27 spin-polarized electrons on Haldane's sphere at 2l = 43 with Coulomb repulsion in the n = 1 level

N = 27 spin-polarized electrons share the 44 orbitals of one Landau level on a sphere, a finite shell with l = 43/2. That is one flux quantum above the value 2l = (5/3) N − 3 of the Read–Rezayi ν = 3/5 state. With n_m the number of pairs of angular momentum 2l − m (m odd), and Haldane's pseudopotentials V_m as coefficients,
H = 0.4419 n₁ + 0.3411 n₃ + 0.2542 n₅ + 0.2144 n₇ + 0.1902 n₉ + 0.1737 n₁₁ + 0.1615 n₁₃ + 0.1522 n₁₅ + 0.1448 n₁₇ + 0.1388 n₁₉ + 0.134 n₂₁ + 0.1299 n₂₃ + 0.1265 n₂₅ + 0.1237 n₂₇ + 0.1214 n₂₉ + 0.1195 n₃₁ + 0.1179 n₃₃ + 0.1166 n₃₅ + 0.1157 n₃₇ + 0.115 n₃₉ + 0.1145 n₄₁ + 0.1144 n₄₃.
These are the rounded values for 1/r (in units of e²/εℓ) in the n = 1 Landau level, with r the chord in magnetic lengths ℓ and radius √(41/2). There is no neutralizing background. Bound the ground-state energy E.

Bounds are rounded outwards (lower ones down, upper ones up), and the certificate's constant down. Gaps come from the printed numbers, and the shares of the excess are rounded to sum to 100%.

The 22 numbers n_m ≥ 0 sum to 351. Spread evenly over the pair states they give 71.292, the mean energy of all 6.9×10¹¹ states. The occupations 11100000011111111111111000000000111111111100 of the L_z orbitals give E ≤ 69.851. An unrestricted determinant (2 s) gives E ≤ 69.738. Gaps to the best upper bound are given as shares of the 1.554 gained below that mean.

Minimizing ⟨H⟩ over mean n_m, under conditions that every state obeys, bounds E from below. The rank-k density multipole has the square G_k = 27 + 2 Σ R_k(m) n_m ≥ 0, where the 6j symbol in R_k(m) = 44(−1)^m{43/2 43/2 43−m; 43/2 43/2 k} makes it a polynomial in x = (43 − m)(44 − m)/967.5 − 1: R₁ = x, R₂ = (1935 x² + 2 x − 645)/1288. The 17 holes form h_m = n_m − (5/22) w_m ≥ 0 pairs in a channel of w_m states, so n₁ ≥ 425/22, n₃ ≥ 405/22, n₅ ≥ 35/2 and so on.
With G₁ alone, the minimum 56.696 has n₁₁ = 45/56 and n₁₃ ≈ 350.20, where R₁ ≈ 0.091, −0.039 and G₁ = 0. Dually, with rounded multipliers, every V_m ≥ 0.1651 + 0.0937 R₁, and Σ R_k n_m ≥ −13.5, so E ≥ 351·0.1651 − 13.5·0.0937 ≥ 56.685.
With G₁ and G₂ alone, the minimum 62.221 has n₇ ≈ 83.69, n₉ ≈ 180.71 and n₄₃ ≈ 86.59, where R₂ ≈ −0.287, −0.421, 1.000 and G₁ = G₂ = 0. Dually, again with rounded multipliers, every V_m ≥ 0.1837 + 0.1193 R₁ + 0.0499 R₂, so E ≥ 351·0.1837 − 13.5·0.1692 ≥ 62.194.
With G₁, …, G₃ alone, the minimum 66.268 has n₅ ≈ 147.51, n₇ ≈ 30.36, n₂₃ ≈ 105.99 and n₂₅ ≈ 67.14, where R₃ ≈ −0.423, −0.434, 0.398, 0.296 and G₁ = G₂ = G₃ = 0.
With G₁, …, G₄ alone, the minimum 68.196 has n₁ ≈ 17.72, n₅ ≈ 128.33, n₁₇ ≈ 30.09, n₁₉ ≈ 138.72 and n₄₃ ≈ 36.15, where R₄ ≈ 0.044, −0.345, 0.122, −0.071, 1.000 and G₁ = G₂ = G₃ = G₄ = 0.
Each row gives the bound, and the multipole that its minimum violates most, both from unrounded n_m.
conditions | E ≥ | gap | worst multipole | time
G_k, k ≤ 1 | 56.696 | 839% | G₂ = −323 | 1 ms
G_k, k ≤ 2 | 62.221 | 484% | G₃ = −334 | 2 ms
G_k, k ≤ 3 | 66.268 | 223% | G₄ = −217 | 3 ms
G_k, k ≤ 4 | 68.196 | 99% | G₁₁ = −160 | 3 ms
G_k, k ≤ 5 | 68.687 | 68% | G₉ = −118 | 5 ms
G_k, k ≤ 6 | 68.705 | 66% | G₉ = −116 | 6 ms
G_k, k ≤ 8 | 68.705 | 66% | G₉ = −116 | 8 ms
G_k, k ≤ 10 | 68.765 | 63% | G₁₁ = −125 | 10 ms
G_k, k ≤ 12 | 68.934 | 52% | G₁₉ = −48 | 20 ms
G_k, k ≤ 16 | 68.944 | 51% | G₁₉ = −44 | 30 ms
G_k, k ≤ 20 | 68.988 | 48% | G₃₄ = −27 | 60 ms
G_k, k ≤ 28 | 68.993 | 48% | G₃₆ = −5.6 | 0.1 s
G_k, k ≤ 43 | 68.995 | 48% | all ≥ 0 | 0.3 s
all G_k, holes | 69.103 | 41% | all ≥ 0 | 0.2 s
Onsager's choice, subtracting the potential's own multipole expansion, gives 67.201 (gap 163%).

A rounded certificate for the full linear program subtracts
0.08268 G₁ + 0.05517 G₂ + 0.03025 G₃ + 0.01263 G₄ + 0.00319 G₅ + 0.00061 G₈ + 0.00081 G₉ + 0.00049 G₁₀ + 0.00011 G₁₁ + 0.0002 G₁₇ + 0.00053 G₁₈ + 0.00071 G₁₉ + 0.00062 G₂₀ + 0.00042 G₂₁ + 0.00021 G₂₂ + 0.00001 G₃₅ + 0.01494 h₃ + 0.00006 h₂₃ + 0.00006 h₂₅ + 0.00004 h₂₉ + 0.00004 h₃₉
from H, leaving the constant −4.816840 and pair energies ≥ 0.210589. So E ≥ 351·0.210589 − 4.816840 ≥ 69.099. The best trial state's excess of 0.639 over that sits, by unrounded values, in G₂ (18%), G₃ (18%), h₃ (17%), G₅ (15%), G₄ (13%) and G₁ (10%), with the other 9% in smaller terms. The unrounded certificate, which isn't printed, proves the stronger 69.103.

For cubic O, O†O + OO† has no three-body part, so it constrains the n_m too. Its positivity for O = a†a†a† (T1: 60 blocks up to 7×7, 0.1 s) gives 69.133 (gap 39%). Adding O = a†a†a (T2: 64 blocks up to 22×22, 0.5 s) gives 69.377 (gap 23%). In all, 69.377 ≤ E ≤ 69.738, with the lower bound from the run with T2, whose own certificate isn't printed.

The mean n_m for m ≤ 19 at each optimum, and the structure factor from all the unrounded n_m (uncertified):
m | x | spread evenly | linear program | + T1, T2 | best trial
1 | 0.87 | 31.54 | 24.24 | 25.22 | 27.47
3 | 0.70 | 30.05 | 18.41 | 23.77 | 25.90
5 | 0.53 | 28.57 | 53.70 | 38.96 | 29.73
7 | 0.38 | 27.09 | 29.25 | 30.81 | 30.39
9 | 0.23 | 25.60 | 16.11 | 25.23 | 29.10
11 | 0.09 | 24.12 | 18.02 | 21.35 | 25.82
13 | −0.04 | 22.63 | 23.36 | 19.40 | 22.11
15 | −0.16 | 21.15 | 16.49 | 19.59 | 19.17
17 | −0.27 | 19.66 | 20.28 | 20.68 | 17.56
19 | −0.38 | 18.18 | 34.86 | 20.75 | 16.92
G_k/27 for k = 1, …, 12, linear program: 0, 0, 0, 0, 0, 1.85, 1.51, 0, 0, 0, 0, 0.80.
+ T1, T2: 0.00, 0.02, 0.05, 0.14, 0.43, 1.45, 0.56, 0.36, 0.28, 0.31, 0.42, 0.61.
Best trial: 0.03, 0.08, 0.14, 0.24, 1.11, 0.46, 0.37, 0.41, 0.46, 0.44, 0.47, 0.49.

Adding ⟨H⟩ ≤ 69.738 and extremizing each quantity proves that every ground state has 19.31 ≤ ⟨n₁⟩ ≤ 31.30, 19.11 ≤ ⟨n₃⟩ ≤ 43.01, 0.81 ≤ ⟨G₅⟩ ≤ 46.14 and G₁ ≤ 4.34. As L(L + 1) = 483.75 G₁, its angular momentum is L ≤ 89/2, out of a possible 459/2.